N-representability conditions beyond T1 and T2: 6 electrons in 6 orbitals of azete with its C1–H5 bond stretched to 2.80 Å

Azete (C₃H₃N, SMILES C1=CN=C1, with its heavy atoms numbered from the left), with its C1–H5 bond stretched from 1.07 to 2.80 Å. Bond lengths in Å: C1–C2 1.33; C2–N 1.53. We keep 6 electrons in 6 atom-centred combinations of RHF/6-31G* orbitals, and freeze the other 22. They are 1 = sp(C2→N), 2 = sp(N→C2), 3 = sp(C1→H5), 4 = s(H5), 5 = p(C1), 6 = p(C2).

H = Σ h_pq E_pq + ½ Σ (pq|rs)(E_pq E_rs − δ_qr E_ps), where E_pq = a_p†a_q + b_p†b_q, and a and b annihilate up and down electrons. Our bounds are for this finite model, defined by these rounded integrals, with h_pq = h_qp, (pq|rs) = (qp|rs) = (rs|pq) and all others zero. All energies are in millihartree.
h11 = −2216, h22 = −2033, h33 = −2051, h44 = −1295, h55 = −2016, h66 = −2046, h12 = −407, h13 = 133, h14 = −14, h23 = 70, h24 = −9, h34 = −2, h56 = −132
(11|11) = 781, (11|22) = 483, (11|33) = 296, (11|44) = 139, (11|55) = 330, (11|66) = 601, (22|22) = 875, (22|33) = 239, (22|44) = 125, (22|55) = 256, (22|66) = 357, (33|33) = 617, (33|44) = 234, (33|55) = 535, (33|66) = 298, (44|44) = 591, (44|55) = 195, (44|66) = 143, (55|55) = 623, (55|66) = 340, (66|66) = 623
(12|12) = 15, (13|13) = 4, (15|15) = 2, (16|16) = 56, (23|23) = 1, (24|24) = 1, (26|26) = 1, (34|34) = 5, (35|35) = 44, (36|36) = 3, (45|45) = 1, (56|56) = 6
(11|12) = 22, (11|13) = −9, (11|14) = −2, (11|23) = −9, (11|24) = 2, (11|34) = −10, (11|56) = −13, (22|12) = 3, (22|13) = −10, (22|23) = −12, (22|34) = −13, (22|56) = −2, (33|12) = 1, (33|13) = 11, (33|14) = −4, (33|23) = 4, (33|34) = −14, (33|56) = −13, (44|13) = 4, (44|14) = −2, (44|23) = 4, (44|24) = −4, (44|34) = −9, (44|56) = −2, (55|12) = 3, (55|13) = 2, (55|14) = −5, (55|23) = 1, (55|24) = −1, (55|34) = −17, (55|56) = −8, (66|12) = 1, (66|13) = −6, (66|14) = −2, (66|23) = −6, (66|24) = 2, (66|34) = −9, (66|56) = −8
(12|13) = −2, (12|23) = −1, (12|24) = 1, (13|56) = −2, (14|34) = 1, (15|16) = −4, (15|35) = −2, (15|45) = −1, (16|26) = 1, (16|36) = −6, (16|45) = 1, (23|24) = −1, (24|34) = 1, (35|36) = −5, (35|45) = 1, (36|45) = −1

We want a narrow window on the energy E of the lowest singlet. What should we reach for if even the three-index conditions T1 and T2 aren't enough? The variational 2-RDM (two-electron reduced density matrix) lower bound, or bootstrap, is a semidefinite program. Its unknowns are the one- and two-body moments (expectation values), and it minimizes ⟨H⟩ under conditions that the true state meets. The moments that it finds, the minimizer, need not be those of any state. They can be taken real, and averaged over spin rotations and the changes of orbitals' signs that leave H unchanged. We start with the sum rules ⟨N⟩ = 6, ⟨E_pq N⟩ = 6⟨E_pq⟩ and ⟨S²⟩ = 0, and with ⟨O†O⟩ ≥ 0 for every O that removes two electrons (the P condition), adds two (Q) or moves one (G). Once we have added the three-index conditions, we set a target for the gap. At each step we try several further conditions, and keep the cheapest that meets the target, or else the cheapest that gains at least nine tenths as much as the best.

For orbital 1, say, α1 = a1†a1, β1 = b1†b1, α1′ = 1 − α1, n1 = E11, q1 = n1 − 1, S1 is its spin, and s1 projects on single occupation. A configuration lists the number of electrons in each orbital. The upper bound comes from a trial state, here the lowest singlet eigenvector, at −8054.461. Its main configurations, with their weights rounded down, are 111111 35.2%, 021111 14.9%, 111120 8.6%, 201111 8.5%, 111102 6.6%, 021102 3.3%. Numbers are computed in floating point unless they are called proved. Proved bounds are rounded outwards. Unproved energies and gains can be off by 1 in their last digit, as we round them so that they add up. Working uses the printed numbers, an expectation value given without working uses the unrounded moments, and a 0 may be a small number rounded.

P, Q and G give −8064.292, which leaves a gap of 9.831. We show a few of the moments, rounded, in units of 10⁻⁴. We mostly pick ones that differ a lot from the trial state's, or that a test below depends on.
moment | meaning | trial state | minimizer
q3q6 | excess electrons in sp(C1→H5) times excess electrons in p(C2) | 205 | 427
S3·S5 | spin correlation of sp(C1→H5) and p(C1) | 562 | 804
S3·S6 | spin correlation of sp(C1→H5) and p(C2) | −643 | −842
S4·S6 | spin correlation of s(H5) and p(C2) | 584 | 793
S5·S6 | spin correlation of p(C1) and p(C2) | −5090 | −5137
E31 | an electron from sp(C2→N) to sp(C1→H5) | −2115 | −2300
E61² | a pair from sp(C2→N) to p(C2) | −58 | −196
Against the trial state, the minimizer changes the terms of H that move no electrons by −15.08. Among the others, it saves most on moving an electron from sp(C2→N) to sp(C1→H5) (−4.82).

Erdahl's T1 condition is ⟨O†O + OO†⟩ ≥ 0 for any sum O of products of three annihilators. The three-body terms cancel. T2 is like T1, but for products of a creator followed by two annihilators. The negative eigenvalues of the whole T1 matrix, over spin orbitals, add up to −3407 in those units, with most weight on products of the orbitals 346 (9%), 356 (8%), 456 (8%) and 345 (7%). Those of T2 add up to −16029, led by 3†56 (3%), 5†34 (3%), 6†56 (2%) and 4†56 (2%).

To find the numbered tests, we scan thousands of simple inequalities at the minimizer, and pick a few that it breaks, favouring short ones with a large estimated gain.

(1) W = 5 S5·S6 − 3 S3·S5 vanishes unless p(C1) has an unpaired electron. If only orbital 6 has one too, W ≥ −15/4, and if only 3 has, W ≥ −¾. If both have, W is ½ in the quartet and −4 or 3 in the doublets. So W ≥ −4 s5.
⟨4 s5 + 5 S5·S6 − 3 S3·S5⟩ = 4(6913) + 5(−5137) − 3(804) = −445, which is impossible. The trial state gives 524.

(2) This tests the spins and occupations of sp(C1→H5), p(C1) and p(C2) with the T2 operators u = a3†a5a6, v = b3†a5b6 and w = b5†b3a6, writing (u,v) for ⟨u†v + vu†⟩.
(u,u) = ⟨α3′α5α6 + α3α5′α6′⟩ = ⟨α3 − α3α5 − α3α6 + α5α6⟩ = 5301 − 2856 − 2423 + 10 = 32
(v,v) = ⟨β3′α5β6 + β3α5′β6′⟩ = ⟨β3 − β3α5 − β3β6 + α5β6⟩ = 5301 − 2321 − 2423 + 3435 = 3992
(w,w) = ⟨β3β5′α6 + β3′β5α6′⟩ = ⟨β5 − β3β5 + β3α6 − β5α6⟩ = 5094 − 2856 + 2984 − 3435 = 1787
(u,v) = ⟨a3†b6†b3a6⟩ = 561
(u,w) = ⟨a5†b5†b3a3⟩ = −107
(v,w) = 0
For O = 14u − 2v + w, (O,O) = 196(32) + 4(3992) + 1787 − 56(561) + 28(−107) − 4(0) = −10385, which is impossible. The trial state gives 4342.

T2′ extends T2 by letting each of its two squares add its own single annihilators, on any of the same orbitals, to O.
Adding all of T1, which costs 2695, leaves 1.903. Adding all of T2′ as well, which costs 30201, leaves 0.346.

Step 1. Together they give −8054.807, which leaves a gap of 0.346. We set a target of 0.015.
moment | meaning | trial state | minimizer
q3q5 | excess electrons in sp(C1→H5) times excess electrons in p(C1) | −209 | −226
q3q6 | excess electrons in sp(C1→H5) times excess electrons in p(C2) | 205 | 221
S4·S5 | spin correlation of s(H5) and p(C1) | −670 | −677
E31 | an electron from sp(C2→N) to sp(C1→H5) | −2115 | −2123
E61² | a pair from sp(C2→N) to p(C2) | −58 | −62
Against the trial state, the minimizer changes the terms of H that move no electrons by −0.89. Among the others, it saves most on moving an electron from sp(C2→N) to sp(C1→H5) (−0.21).

We can ask that a few orbitals have a positive reduced density matrix, with only the electron numbers and spins that the other orbitals can complete. Its higher moments are new unknowns, shared with any other condition on those orbitals. Three-positivity is ⟨O†O⟩ ≥ 0 for every O with terms of degree one and three, with the three-body moments as new unknowns.
A condition's cost is its number of Lagrange multipliers: one for an equation or inequality, and r(r + 1)/2 for each spin block with r rows, which makes 2034 for P, Q and G. Its least eigenvalue is that of its matrix at the current minimizer, in the moments' units, with a row for each distinct product of operators. Its gain is the rise in the bound when we add it and solve again. A density matrix has a row for each allowed state. Higher moments are chosen to make the least eigenvalue as large as possible, even where kept conditions share them.
To search for good orbitals for a type and size of condition, we find its least eigenvalue on up to 20 sets, and try those where it is lowest.
condition | cost | least eigenvalue | gain
density matrix of {2,3,4} | 105 | 0 | 0.000
density matrix of {1,3,5,6} | 860 | −0.06 | 0.052
density matrix of {2,3,4,6} | 860 | −0.03 | 0.037
density matrix of {2,3,5,6} | 860 | −0.05 | 0.032
density matrices of all triples | 2100 | −0.01 | 0.001
three-positivity on {1,3,5,6} | 5732 | −1.6 | 0.032
three-positivity on {1,3,4,5,6} | 21330 | −3.7 | 0.188
three-positivity on {2,3,4,5,6} | 21330 | −3.0 | 0.113
We keep three-positivity on {1,3,4,5,6}, and the gap falls to 0.158.

Step 2. The unit is now 10⁻⁵.
moment | meaning | trial state | minimizer
q1q6 | excess electrons in sp(C2→N) times excess electrons in p(C2) | −2540 | −2614
S1·S4 | spin correlation of sp(C2→N) and s(H5) | 761 | 744
S1·S6 | spin correlation of sp(C2→N) and p(C2) | 1815 | 1841
E31 | an electron from sp(C2→N) to sp(C1→H5) | −21149 | −21189
E32 | an electron from sp(N→C2) to sp(C1→H5) | −13426 | −13463

The Brillouin conditions are ⟨[H, E_pq]⟩ = 0, which holds in any eigenstate.
condition | cost | least eigenvalue | gain
Brillouin conditions | 15 | – | 0.000
density matrix of {1,2,6} | 105 | 0.30 | 0.000
density matrix of {1,2,3,5} | 860 | −0.11 | 0.054
density matrix of {1,2,3,6} | 860 | −0.14 | 0.077
density matrix of {1,2,5,6} | 860 | −0.19 | 0.015
three-positivity on {1,2,3,6} | 5732 | −1.4 | 0.010
three-positivity on {1,2,3,4,6} | 21330 | −4.0 | 0.046
three-positivity on {1,2,3,5,6} | 21330 | −11 | 0.071
three-positivity on {2,3,4,5,6} | 21330 | −1.7 | 0.007
The last addition has cut the gain of three-positivity on {2,3,4,5,6} from 0.113 to 0.007. We keep the density matrix of {1,2,3,6}, and the gap falls to 0.081.

Step 3.
moment | meaning | trial state | minimizer
S1·S3 | spin correlation of sp(C2→N) and sp(C1→H5) | −2762 | −2780
S3·S6 | spin correlation of sp(C1→H5) and p(C2) | −6428 | −6449
S4·S5 | spin correlation of s(H5) and p(C1) | −6704 | −6729
E31 | an electron from sp(C2→N) to sp(C1→H5) | −21149 | −21159
E41 | an electron from sp(C2→N) to s(H5) | 8958 | 9001

condition | cost | least eigenvalue | gain
density matrix of {1,2,5} | 105 | 0.41 | 0.000
density matrix of {1,2,3,4} | 860 | −0.05 | 0.013
density matrix of {1,2,4,5} | 860 | −0.03 | 0.004
density matrix of {1,2,4,6} | 860 | −0.04 | 0.011
three-positivity on {1,2,3,5} | 5732 | 0.84 | 0.000
three-positivity on {1,2,3,4,6} | 21330 | −0.80 | 0.029
three-positivity on {1,2,3,5,6} | 21330 | −0.67 | 0.028
We keep three-positivity on {1,2,3,4,6}, and the gap falls to 0.052.

Step 4.
moment | meaning | trial state | minimizer
S2·S6 | spin correlation of sp(N→C2) and p(C2) | −2189 | −2204
S3·S6 | spin correlation of sp(C1→H5) and p(C2) | −6428 | −6447
S4·S5 | spin correlation of s(H5) and p(C1) | −6704 | −6729
E41 | an electron from sp(C2→N) to s(H5) | 8958 | 8982
E61² | a pair from sp(C2→N) to p(C2) | −581 | −599
Against the trial state, the minimizer changes the terms of H that move no electrons by −0.151. Among the others, it saves most on moving an electron from sp(C2→N) to s(H5) (−0.014), then a pair from sp(C2→N) to p(C2) (−0.010), then an electron from sp(N→C2) to sp(C1→H5) (−0.010).

condition | cost | least eigenvalue | gain
density matrix of {1,2,5} | 105 | 0.40 | 0.000
density matrix of {1,2,5,6} | 860 | −0.02 | 0.007
density matrix of {1,3,5,6} | 860 | −0.02 | 0.028
density matrix of {2,3,5,6} | 860 | −0.02 | 0.015
three-positivity on {1,2,3,5} | 5732 | 0.75 | 0.000
three-positivity on {1,2,3,5,6} | 21330 | −0.90 | 0.016
three-positivity on {2,3,4,5,6} | 21330 | 0.20 | 0.003
We keep the density matrix of {1,3,5,6}, and the gap falls to 0.024.

We stop here, as the bound is within 0.03 of the exact energy.

These four additions cost 44380, and fall short of the target. Leaving out each addition in turn would lose 0.040, 0.071, 0.017 and 0.028. With our additions but without T2′, the gap would be 0.025.

For the conditions that we kept, the Lagrange multipliers write H as a constant plus terms with nonnegative expectation values (a sum-of-squares certificate, too long to print). Rounding them and the trial state, checking in exact arithmetic and rounding the result outwards proves −8054.485 ≤ E ≤ −8054.460.
Evaluating the certificate in the trial state shows where the remaining gap is, rounded so as to add up: 0.003 in all of T2′, 0.010 in three-positivity on {1,3,4,5,6}, 0.003 in the density matrix of {1,2,3,6}, 0.007 in three-positivity on {1,2,3,4,6} and 0.001 in the density matrix of {1,3,5,6}. The other conditions have under 0.001 each.